Stability against breakup of a biexciton with hole masses 3 and 1 and electron masses 10 and 3 in a plane

Four point charges move in a continuous plane, with H = Σ pᵢ²/2mᵢ + Σᵢ<ⱼ qᵢqⱼ/rᵢⱼ and ħ = 1. Particles 1 to 4 have charges −1, +1, −1, +1 and masses 10, 3, 3, 1. E is the bottom of the spectrum, at zero total momentum. Labels such as 12 name groups of particles. Is there a bound state, and by how much?

All bounds are rounded outwards (lower ones down, upper ones up), with T and the required −V rounded up. Percentages come from the printed numbers and, except the first trial function's, are rounded down.

By the HVZ theorem the continuum starts at the lowest breakup into two fragments. A trial energy proves binding only against lower bounds on those. A fragment with no attraction counts as 0, and a pair with attraction −g/r and ν = 1/mᵢ + 1/mⱼ has −2g²/ν. Triples are bounded below by a verified local energy (Barta) or by their pairs. Upper bounds come from Gaussians or from their own breakups. Rounded outwards:
12: g = 1, ν = 13/30, energy [−4.6154, −4.6153]
14: g = 1, ν = 1.1, energy [−1.8182, −1.8181]
23: g = 1, ν = 2/3, energy −3
34: g = 1, ν = 4/3, energy −1.5
123: [−4.6919, −4.6683], at least 1.1% below its pair 12
124: [−4.6232, −4.6153], not shown to be below its pair 12
134: [−1.9932, −1.9757], at least 8.6% below its pair 14
234: [−3.0092, −3.0004], at least 0.013% below its pair 23

The breakups are:
fragments | their charges | energy
12 + 34 | 0, 0 | [−6.1154, −6.1153]
14 + 23 | 0, 0 | [−4.8182, −4.8181]
123 + 4 | −1, +1 | [−4.6919, −4.6683]
124 + 3 | +1, −1 | [−4.6232, −4.6153]
234 + 1 | +1, −1 | [−3.0092, −3.0004]
134 + 2 | −1, +1 | [−1.9932, −1.9757]
13 + 24 | −2, +2 | 0
The lowest is 12 + 34.

A first trial function is exp(−Σ aᵢⱼrᵢⱼ²), with a₁₂ = 8.4, a₁₄ = 0.0087, a₂₃ = 0.024, a₃₄ = 0.88 and the rest zero. Its kinetic energy is Σaν ≈ (8.4 × 13/30 + 0.0087 × 1.1 + 0.024 × 2/3 + 0.88 × 4/3) ≈ 4.84. Each ⟨1/r⟩ is √(2π/Ω), where Ω is the pair's resistance in a network of conductances aᵢⱼ: Ω₁₂ = 0.1190, Ω₁₃ = 30.73, Ω₁₄ = 31.25, Ω₂₃ = 30.67, Ω₂₄ = 31.20, Ω₃₄ = 1.128. The potential energy is −7.266 + 0.4522 − 0.4484 − 0.4526 + 0.4488 − 2.360 ≈ −9.63. The total, about −4.79, is 22% short of −6.1154.

Sums of such Gaussians, with every aᵢⱼ locally optimized as a random search adds terms, under a growing cap on their widths, give in ball arithmetic the upper bounds U. Margins are relative, and rounded down.
Gaussians | U | margin below −6.1154 | seconds
1 | −4.79 | −21.7% | 0.06
3 | −5.78 | −5.49% | 0.2
8 | −6.06 | −0.906% | 0.6
20 | −6.2139 | 1.61% | 1.2
60 | −6.2774 | 2.64% | 2.6
200 | −6.2847 | 2.76% | 12

U first passes −6.1154 with 20 Gaussians. The system is bound, by at least 0.169. A separate splitting of H into triples gives E ≥ −7.273, so the binding energy is at most 1.16.

In the last trial state (⟨1/r⟩ is rounded so as to raise the energy, and ⟨r⟩ is uncertified):
pairs | qᵢqⱼ | ⟨1/r⟩ | ⟨r⟩ | ⟨r⟩ of the pair alone
12 | −1 | 8.4248 | 0.250 | 0.217
13 | +1 | 2.0719 | 0.791 | –
14 | −1 | 2.1947 | 0.898 | 0.550
23 | −1 | 2.9137 | 0.760 | 0.333
24 | +1 | 1.8204 | 0.934 | –
34 | −1 | 2.9283 | 0.666 | 0.667
Its potential energy is thus V ≤ −12.569, and its kinetic energy is found to be T ≤ 9.7316/m₁ + 9.8670/m₂ + 2.1504/m₃ + 1.3058/m₄. For other masses the same state, best dilated, gives E ≤ −V²/(4T). That proves binding if it's below each breakup whose fragments don't have opposite charges, since a 1/r tail binds any that do. For example:
change | T | E ≤ | those breakups ≥ | verdict
m₁ × 0.8 | 6.5281 | −6.049 | −5.864 (12 + 34) | bound
m₁ × 1.25 | 6.0902 | −6.484 | −6.339 (12 + 34) | bound
m₂ × 0.8 | 7.1071 | −5.557 | −5.371 (12 + 34) | bound
m₂ × 1.25 | 5.6270 | −7.018 | −6.955 (12 + 34) | bound
m₃ × 0.8 | 6.4640 | −6.109 | −6.028 (12 + 34) | bound
m₃ × 1.25 | 6.1414 | −6.430 | −6.195 (12 + 34) | bound
m₄ × 0.8 | 6.6113 | −5.973 | −5.879 (12 + 34) | bound
m₄ × 1.25 | 6.0236 | −6.556 | −6.381 (12 + 34) | bound
At the original masses it's enough that −V ≥ 12.400 > √(4 × 6.2848 × 6.1154). The repulsions add up to at most 3.893 and can only raise thresholds, so they could all be 4.3% stronger.